The order of the levels of the soft-core Coulomb potential

In the continuum in three dimensions, H = −½∇² + V(r) in atomic units, with V(r) = −1/√(r² + 1). A level's label starts with its number of radial nodes plus ℓ + 1. In what order do the lowest levels come, and how short a proof does each step have?

Bounds are rounded outwards (lower ones down, upper ones up), and each staircase's heights away from the curve that it bounds, sometimes with an extra margin. Gaps between levels come from the printed numbers.

At a fixed energy ε, w = √r times the radial function obeys w″ = Qw in the variable ln r, with Q = (ℓ + ½)² + 2r²(V − ε). By Sturm's theorem its zeros count the sector's levels below ε, and raising Q can only remove zeros. So a staircase above Q can prove that one level is below ε, and a staircase below Q that the next is above. The table lists consecutive levels from a validated integration, with the running number of states, not counting spin. It then gives the gap to the next level, between the middles of their intervals and relative to the lower one's binding energy, a separating ε, and the fewest steps found for the two staircases, with at most 60 each and round radii.

level | E between | states | gap | ε | steps
1s | −0.2749 and −0.2748 | 1 | 59% | −0.16 | 5 + 3
2p | −0.1131 and −0.1130 | 4 | 18% | −0.103 | 15 + 20
2s | −0.09268 and −0.09267 | 5 | 41% | −0.066 | 8 + 3
3d | −0.05444 and −0.05443 | 10 | 4.4% | – | none found
3p | −0.05207 and −0.05206 | 13 | 13% | −0.049 | 31 + 34
3s | −0.04549 and −0.04548 | 14 | 32% | −0.035 | 11 + 3
4f | −0.031069 and −0.031068 | 21 | 0.92% | – | none found
4d | −0.030782 and −0.030781 | 26 | 3.3% | – | none found
4p | −0.02978 and −0.02977 | 29 | – | – | –

Two of these pairs of staircases are written out below. On a step of height ±k², let a be k times its length in ln r. Then y = w′/w becomes k(y + k tanh a)/(k + y tanh a) for +k², and k(y − k tan a)/(k + y tan a) for −k². A finite first step starts w at y = k, and the last step adds a zero if it's entered with y < −k. A wall is an infinitely high step, which starts w at zero or ends the count. Each row gives the radius where a step ends, its height (proved in interval arithmetic), a, the new y and the zeros so far. The proof itself uses unrounded a and y.

For 2p < −0.103, Q = 2.25 + 0.206r² − 2r²/√(1 + r²), and a staircase above Q must give at least one zero:
r | height | a | y | zeros
0.98 | 2.26 | – | 1.503 | 0
1.5 | 1.08 | 0.4424 | 1.209 | 0
1.95 | 0.22 | 0.1231 | 0.9624 | 0
2.35 | −0.43 | 0.1224 | 0.7470 | 0
2.75 | −0.93 | 0.1516 | 0.5362 | 0
3.3 | −1.36 | 0.2126 | 0.2588 | 0
3.9 | −1.82 | 0.2254 | −0.04841 | 0
6 | −2.17 | 0.6346 | −1.161 | 0
7 | −1.51 | 0.1894 | −1.705 | 0
8 | −0.44 | 0.08857 | −2.286 | 0
9.1 | 1.22 | 0.1423 | −3.011 | 0
10.5 | 4.06 | 0.2883 | −4.212 | 0
12.5 | 9.52 | 0.5380 | −8.193 | 0
18.5 | 35.81 | 2.346 | 6.733 | 1
∞ | wall | – | – | 1

For 2s > −0.103, Q = 0.25 + 0.206r² − 2r²/√(1 + r²), and a staircase below Q must give at most one zero:
r | height | a | y | zeros
0.165 | 0.2 | – | 0.4472 | 0
0.295 | 0.1 | 0.1837 | 0.4015 | 0
0.42 | −0.04 | 0.07066 | 0.3392 | 0
0.57 | −0.25 | 0.1527 | 0.2374 | 0
0.71 | −0.47 | 0.1506 | 0.1268 | 0
0.86 | −0.72 | 0.1626 | −0.01217 | 0
1 | −0.96 | 0.1478 | −0.1583 | 0
1.15 | −1.22 | 0.1544 | −0.3377 | 0
1.35 | −1.55 | 0.1996 | −0.6239 | 0
1.6 | −1.94 | 0.2366 | −1.076 | 0
1.95 | −2.44 | 0.3090 | −2.019 | 0
2.4 | −3 | 0.3596 | −4.752 | 0
6.5 | −4.41 | 2.092 | −0.2221 | 1
7.4 | −3.9 | 0.2561 | −0.7617 | 1
8.4 | −3.14 | 0.2246 | −1.294 | 1
9.5 | −1.9 | 0.1696 | −1.823 | 1
10.5 | −0.06 | 0.02452 | −2.237 | 1
12 | 2.05 | 0.1912 | −2.789 | 1
14.5 | 5.99 | 0.4632 | −3.413 | 1
∞ | 14.63 | – | k ≈ 3.825 | 1

For 3s < −0.035, Q = 0.25 + 0.07r² − 2r²/√(1 + r²), and a staircase above Q must give at least three zeros:
r | height | a | y | zeros
0.64 | 0.3 | – | 0.5477 | 0
0.98 | −0.4 | 0.2695 | 0.3010 | 0
1.45 | −1 | 0.3918 | −0.09969 | 0
2.05 | −1.9 | 0.4773 | −0.8442 | 0
5 | −3.1 | 1.570 | 3.681 | 1
7.6 | −7.8 | 1.169 | −0.7060 | 1
21 | −10.7 | 3.325 | −1.366 | 2
24.5 | −6.6 | 0.3960 | −3.138 | 2
29 | 1.2 | 0.1847 | −6.162 | 2
39 | 28.8 | 1.590 | 21.67 | 3
∞ | wall | – | – | 3

For 4f > −0.035, Q = 12.25 + 0.07r² − 2r²/√(1 + r²), and a staircase below Q must give no zeros:
r | height | a | y | zeros
7.6 | 1.22 | – | 1.105 | 0
24.5 | −1.97 | 1.643 | −2.075 | 0
∞ | 5.3 | – | k ≈ 2.302 | 0